An electron in a layer with image forces and an electric field: local-energy bounds

In effective atomic units, H = −½ d²/dz² − 0.25/z − 0.1z − 0.125/(4 − z) acts in the 1D continuum region 0 < z < 4, with ψ = 0 on both walls. Each wall attracts the electron through one image charge, and images of images are neglected. The electric force is 0.1, towards the right wall. Bound E, the second level, from both sides.

Bounds are rounded outwards (lower ones down, upper ones up). Gaps come from the printed numbers.

Put z = 4x and write ψ = f(x). On 0 < x < 1,
  Hf = [−(5x − 5x²)f″ − (10 − 5x + 64x² − 64x³)f]/(160x − 160x²).
The boundary conditions are f(0) = 0 and f(1) = 0. Any such f with one simple node and a bounded local energy e = Hf/f is the second eigenfunction of H − e, with eigenvalue 0, so E lies between the extremes of e. The node is put at x = 1/2. For e to stay finite, f needs f″(0) = −2f′(0), f″(1) = f′(1) and f″(1/2) = 0.

The simplest choice is f = 17x − 17x² − 99x³ + 157x⁴ − 50x⁵ − 8x⁶ = x(1 − x)(1 − 2x)(17 + 34x − 31x² − 4x³). Then e = (3055 − 353x − 2156x² + 1984x³ + 256x⁴)/(2720 + 5440x − 4960x² − 640x³), which is least near x = 0.58 and greatest at x = 0, so 0.622 ≤ E ≤ 611/544.

Degree 7 allows:
  f = x(1 − x)(1 − 2x)(17 + 34x + 2x² − 70x³ + 33x⁴) = 17x − 17x² − 66x³ − 8x⁴ + 247x⁵ − 239x⁶ + 66x⁷,
  f′ = 17 − 34x − 198x² − 32x³ + 1235x⁴ − 1434x⁵ + 462x⁶,
  f″ = −34 − 396x − 96x² + 4940x³ − 7170x⁴ + 2772x⁵,
  (160x − 160x²)·Hf = 2065x² − 2013x³ − 23254x⁴ + 61176x⁵ − 49797x⁶ − 4315x⁷ + 31434x⁸ − 19520x⁹ + 4224x¹⁰,
  e = (2065 + 6247x − 8591x² − 293x³ + 4480x⁴ − 2112x⁵)/(2720 + 5440x + 320x² − 11200x³ + 5280x⁴).
Expand both polynomials in x^j(1 − x)^(5 − j):
j | numerator | denominator | ratio
0 | 2065 | 2720 | 0.759
1 | 16572 | 19040 | 0.870
2 | 37047 | 49280 | 0.752
3 | 32066 | 49600 | 0.646
4 | 13434 | 19200 | 0.700
5 | 1796 | 2560 | 0.702
The denominators are positive, so f has no other zero and e is a weighted mean of the ratios. Rows 3 and 1, rounded outwards, prove 0.646 ≤ E ≤ 0.871. Subdivision sharpens that to 0.690 ≤ E ≤ 0.802, with e least near x = 0.78.

The next level is Δ ≈ 1.50 higher. Polynomials that share a numerical solution's node, near x = 0.5098, are fitted to flatten e about its energy. Checked exactly, they give:
degree | lower | upper | gap/Δ | seconds
8 | 0.725 | 0.751 | 0.017 | 0.01
10 | 0.73889 | 0.73943 | 3.6e-4 | 0.02
12 | 0.739161 | 0.739173 | 8.0e-6 | 0.03
14 | 0.73916655 | 0.73916700 | 3.0e-7 | 0.05

At E ≈ 0.7392 the eigenfunction's series begins x − x² − 3.78x³ + 1.53x⁴ + 5.14x⁵, and f/17 begins x − x² − 3.88x³ − 0.471x⁴ + 14.5x⁵. The printed f of degree 7 has ⟨z⟩ ≈ 1.989, against 1.962 for the eigenfunction (both uncertified). Its bounds are 0.075 Δ apart, while its mean energy is only 4.5e-4 Δ below E (from unrounded values). With the node held at 1/2, the fit of degree 14 gives only 0.67 ≤ E ≤ 0.80, a gap of 0.087 Δ.

Local-energy bounds on the first levels:
level | lower | upper
1 | −0.1237 | −0.1236
2 | 0.7391 | 0.7392
3 | 2.2436 | 2.2437